Casimir bounds for Cu₆Fe₆ as a 12-site fragment of the face-centred cubic lattice

Sites 1, 4, 5, 8, 9, 12 are Cu²⁺ (s = 1/2); sites 2, 3, 6, 7, 10, 11 are Fe³⁺ (s = 5/2). H = Σ J Sᵢ·Sⱼ over 19 bonds (model values, cm⁻¹):
J = 60 on 1–2, 2–4, 2–5, 3–5, 5–7, 6–8, 8–10, 8–11, 9–11, 11–12
J = 50 on 2–3, 10–11
J = 20 on 6–7
J = −10 on 1–4, 1–5, 4–5, 8–9, 8–12, 9–12
Bound E₀, the lowest of its 2,985,984 energies, by splitting H into solvable pieces.

Bounds are rounded outwards (lower ones down, upper ones up). Gaps, the slack and its shares come from the printed numbers.

If H is a sum of pieces, E₀ is at least the sum of their lowest eigenvalues. S(A) sums the spins on the sites A, so S(A)² = Σ s(s+1) + 2Σ Sᵢ·Sⱼ. Two such spins of sizes a and b, coupled to c (written a ⊗ b → c), have S(A)·S(B) = [c(c+1) − a(a+1) − b(b+1)]/2. Images are under the 8 symmetries generated by (9 12), (1 4) and (1 9)(2 11)(3 10)(4 12)(5 8)(6 7).

Minimizing each bond, E₀ ≥ −10×60×(1/2)×(5/2 + 1) − 6×10×(1/2)×(1/2) − 2×50×(5/2)×(5/2 + 1) − 20×(5/2)×(5/2 + 1) = −2115. That would need S₂·S(1,3,4,5) = −3×1.75 − 8.75 = −14, below its minimum −12.5.

A star is a site with some of its neighbours. A linear program shares the couplings among stars:
  50 S₂·S(1,3,4) ≥ −50×(5/2)×(7/2 + 1) = −562.5; likewise S₁₁·S(9,10,12)
  60 S₅·S(2,3,7) ≥ −60×(1/2)×(15/2 + 1) = −255; likewise S₈·S(6,10,11)
  10 S₂·S(1,4) ≥ −10×1×(5/2 + 1) = −35; likewise S₁₁·S(9,12)
  −10 S₁·S₄ ≥ −10×(1/2)×(1/2) = −2.5; likewise S₉·S₁₂
  −10 S₁·S₅ ≥ −10×(1/2)×(1/2) = −2.5; likewise S₄·S₅, S₈·S₉ and S₈·S₁₂
  20 S₆·S₇ ≥ −20×(5/2)×(5/2 + 1) = −175
Pairs in several pieces get their full J: 50 + 10 = 60 on 1–2 (and pairs equivalent by symmetry). So E₀ ≥ −2×562.5 − 2×255 − 2×35 − 2×2.5 − 4×2.5 − 175 = −1895. No weights do better: ⟨Sᵢ·Sⱼ⟩ = −1.75 on 1–2, 2–4, 3–5, 8–10, 9–11, 11–12; 0.25 on 1–4, 1–5, 4–5, 8–9, 8–12, 9–12; −7.75 on 2–3, 10–11; −1.25 on 2–5, 5–7, 6–8, 8–11; −8.75 on 6–7 obeys all such inequalities at this energy. But it makes S(2,3,5)² = 18.25 + 2×(−7.75 − 1.25 − 1.75) = −3.25, below its minimum 0.75.

Adding triangles and tetrahedra:
  10 S₅·S(2,3,7) ≥ −10×(1/2)×(15/2 + 1) = −42.5; likewise S₈·S(6,10,11)
  60 S₂·S(1,4) ≥ −60×1×(5/2 + 1) = −210; likewise S₁₁·S(9,12)
  25 S(2,3,5)² ≥ 25×(1/2)×(3/2) = 18.75; likewise S(8,10,11)²
  10 S₆·S(7,8) ≥ −10×(5/2)×(3 + 1) = −100; likewise S₇·S(5,6)
  −10 S₁·S₄ ≥ −10×(1/2)×(1/2) = −2.5; likewise S₉·S₁₂
  −10 S₁·S₅ ≥ −10×(1/2)×(1/2) = −2.5; likewise S₄·S₅, S₈·S₉ and S₈·S₁₂
  40 S₅·S₇ ≥ −40×(1/2)×(5/2 + 1) = −70; likewise S₆·S₈
Pairs in several pieces get their full J: 50 + 10 = 60 on 2–5, 3–5; 40 + 2×10 = 60 on 5–7; 2×10 = 20 on 6–7 (and pairs equivalent by symmetry). Subtract the squares' s(s+1) terms, 50×0.75 + 100×8.75 = 912.5. So E₀ ≥ −2×42.5 − 2×210 + 2×18.75 − 2×100 − 2×2.5 − 4×2.5 − 2×70 − 912.5 = −1735. Bicliques such as S(2,5)·S(1,3,4) gain nothing.

S(A)², S(B)² and S(A)·S(B) commute, so mixed pieces are solvable too, bonded or not:
  28 S₂·S(1,3,4,5) + 9 S(1,3,4,5)² is least at 5/2 ⊗ 3 → 1/2: 28×(−10) + 9×12 = −172 [2 images]
  −28 S(1,4)·S(3,5) + 5 S(3,5)² is least at 1 ⊗ 2 → 3: −28×2 + 5×6 = −26 [2 images]
  −4 S(2,3)·S(5,7) + 4 S(2,3)² + 7 S(5,7)² is least at 1 ⊗ 2 → 3: −4×2 + 4×2 + 7×6 = 42 [2 images]
  10 S₃·S(1,2,4) + 16 S(1,2,4)² is least at 5/2 ⊗ 3/2 → 1: 10×(−5.25) + 16×3.75 = 7.5 [2 images]
  36 S₅·S(2,3,7) + 2 S(2,3,7)² is least at 1/2 ⊗ 9/2 → 4: 36×(−2.75) + 2×24.75 = −49.5 [2 images]
  5 S(5,6,7)² ≥ 5×(1/2)×(3/2) = 3.75; likewise S(6,7,8)²
  −60 S₁·S₄ ≥ −60×(1/2)×(1/2) = −15; likewise S₉·S₁₂
  −10 S₅·S₆ ≥ −10×(1/2)×(5/2) = −12.5; likewise S₇·S₈
Pairs in several pieces get their full J: 32 + 28 = 60 on 1–2; 18 + 10 − 28 = 0 on 1–3; 32 + 18 − 60 = −10 on 1–4; 18 − 28 = −10 on 1–5; 28 + 10 + 8 + 4 = 50 on 2–3; 36 + 28 − 4 = 60 on 2–5; 4 − 4 = 0 on 2–7, 3–7; 36 + 18 + 10 − 4 = 60 on 3–5; 10 − 10 = 0 on 5–6; 36 + 14 + 10 = 60 on 5–7; 2×10 = 20 on 6–7 (and pairs equivalent by symmetry). Subtract the squares' s(s+1) terms, 122×8.75 + 152×0.75 = 1181.5. So E₀ ≥ −2×172 − 2×26 + 2×42 + 2×7.5 − 2×49.5 + 2×3.75 − 2×15 − 2×12.5 − 1181.5 = −1625.

Any state's mean energy bounds E₀ from above. A collinear state with 2, 7, 8, 9, 10, 12 down frustrates 3–5, 8–10 and gives −2×312.5 − 125 − 8×75 − 6×2.5 + 2×75 = −1215. In a coupled state Sᵢ acts as gᵢS(A) (projection theorem), with g = 1 at first. Joining A to B adds the energy K times the product S(A)·S(B), where K = Σ J gᵢgⱼ over the bonds between them:
  Align S(1,3,4) to 7/2: g = 1/7 for s = 1/2 and 5/7 for s = 5/2, inner bonds −10×0.25 = −2.5.
  Align S(9,10,12) to 7/2: g = 1/7 for s = 1/2 and 5/7 for s = 5/2, inner bonds −10×0.25 = −2.5.
  S₅ with S₇, 1/2 ⊗ 5/2 → 2: product (6 − 0.75 − 8.75)/2 = −1.75, K = 60, energy −105; g scales by (0.75 − 1.75)/6 = −1/6 and 7/6.
  S₆ with S₈, 5/2 ⊗ 1/2 → 2: product (6 − 8.75 − 0.75)/2 = −1.75, K = 60, energy −105; g scales by (8.75 − 1.75)/6 = 7/6 and −1/6.
  S(5,7) with S(6,8), 2 ⊗ 2 → 0: product (0 − 6 − 6)/2 = −6, K = 20×(7/6)×(7/6) = 245/9, energy −490/3.
  S(9,10,12) with S₁₁, 7/2 ⊗ 5/2 → 1: product (2 − 15.75 − 8.75)/2 = −11.25, K = 2×60×(1/7) + 50×(5/7) = 370/7, energy −8325/14; g scales by (15.75 − 11.25)/2 = 9/4 and −5/4.
  S₂ with S(9,10,11,12), 5/2 ⊗ 1 → 7/2: product (15.75 − 8.75 − 2)/2 = 2.5, K = 0, energy 0; g scales by (8.75 + 2.5)/15.75 = 5/7 and 2/7.
  S(1,3,4) with S(2,9,10,11,12), 7/2 ⊗ 7/2 → 0: product (0 − 15.75 − 15.75)/2 = −15.75, K = 2×60×(1/7)×(5/7) + 50×(5/7)×(5/7) = 1850/49, energy −8325/14.
So E₀ ≤ −2×2.5 − 2×105 − 490/3 − 2×8325/14 = −32920/21, with S = 0.

method | certified E₀ | relative gap to −1590.6
19 bonds | ≥ −2115.0 | 33%
+ 94 stars | ≥ −1895.0 | 19%
+ 12 triangles and tetrahedra | ≥ −1735.0 | 9.1%
+ 12 bicliques | ≥ −1735.0 | 9.1%
16 pieces as above | ≥ −1625.0 | 2.2%
best mixed pieces found on pairs, ≤ 6 connected sites, stars or bicliques (0.4 s) | ≥ −1619.3 | 1.8%
SDP, ⟨O†O⟩ ≥ 0 for O linear in the spins (26 moments, <0.1 s) | ≥ −2050.9 | 29%
SDP, O quadratic (553 moments, 0.5 s) | ≥ −1596.2 | 0.35%
collinear | ≤ −1215.0 | 24%
coupled | ≤ −1567.6 | 1.4%
matrix-product state (34 multiplets kept, S = 0, 1 s) | ≤ −1590.6 | 0

Uncertified ⟨Sᵢ·Sⱼ⟩, averaged over images, in the matrix-product state (coupled state in brackets): −1.67 (−1.61) on 1–2, 0.25 (0.25) on 1–4, −0.02 (0.00) on 1–5, −7.77 (−8.04) on 2–3, 0.21 (0.00) on 2–5, −0.59 (0.00) on 3–5, −1.67 (−1.75) on 5–7, −8.07 (−8.17) on 6–7. The last split's slack, −1590.6 + 1625 = 34.4, divides among its pieces by how far their means in that state (from unrounded correlations) exceed their minima:
piece | mean | minimum | share with images
−4 S(2,3)·S(5,7) + 4 S(2,3)² + 7 S(5,7)² | 47.2 | 42 | 30%
10 S₃·S(1,2,4) + 16 S(1,2,4)² | 11.1 | 7.5 | 21%
36 S₅·S(2,3,7) + 2 S(2,3,7)² | −47.0 | −49.5 | 15%
5 S(5,6,7)² | 5.66 | 3.75 | 11%
28 S₂·S(1,3,4,5) + 9 S(1,3,4,5)² | −170.2 | −172 | 10%
−28 S(1,4)·S(3,5) + 5 S(3,5)² | −24.55 | −26 | 8%
−10 S₅·S₆ | −11.76 | −12.5 | 4%
−60 S₁·S₄ | −15 | −15 | 0%
Rounding makes the shares total 99%.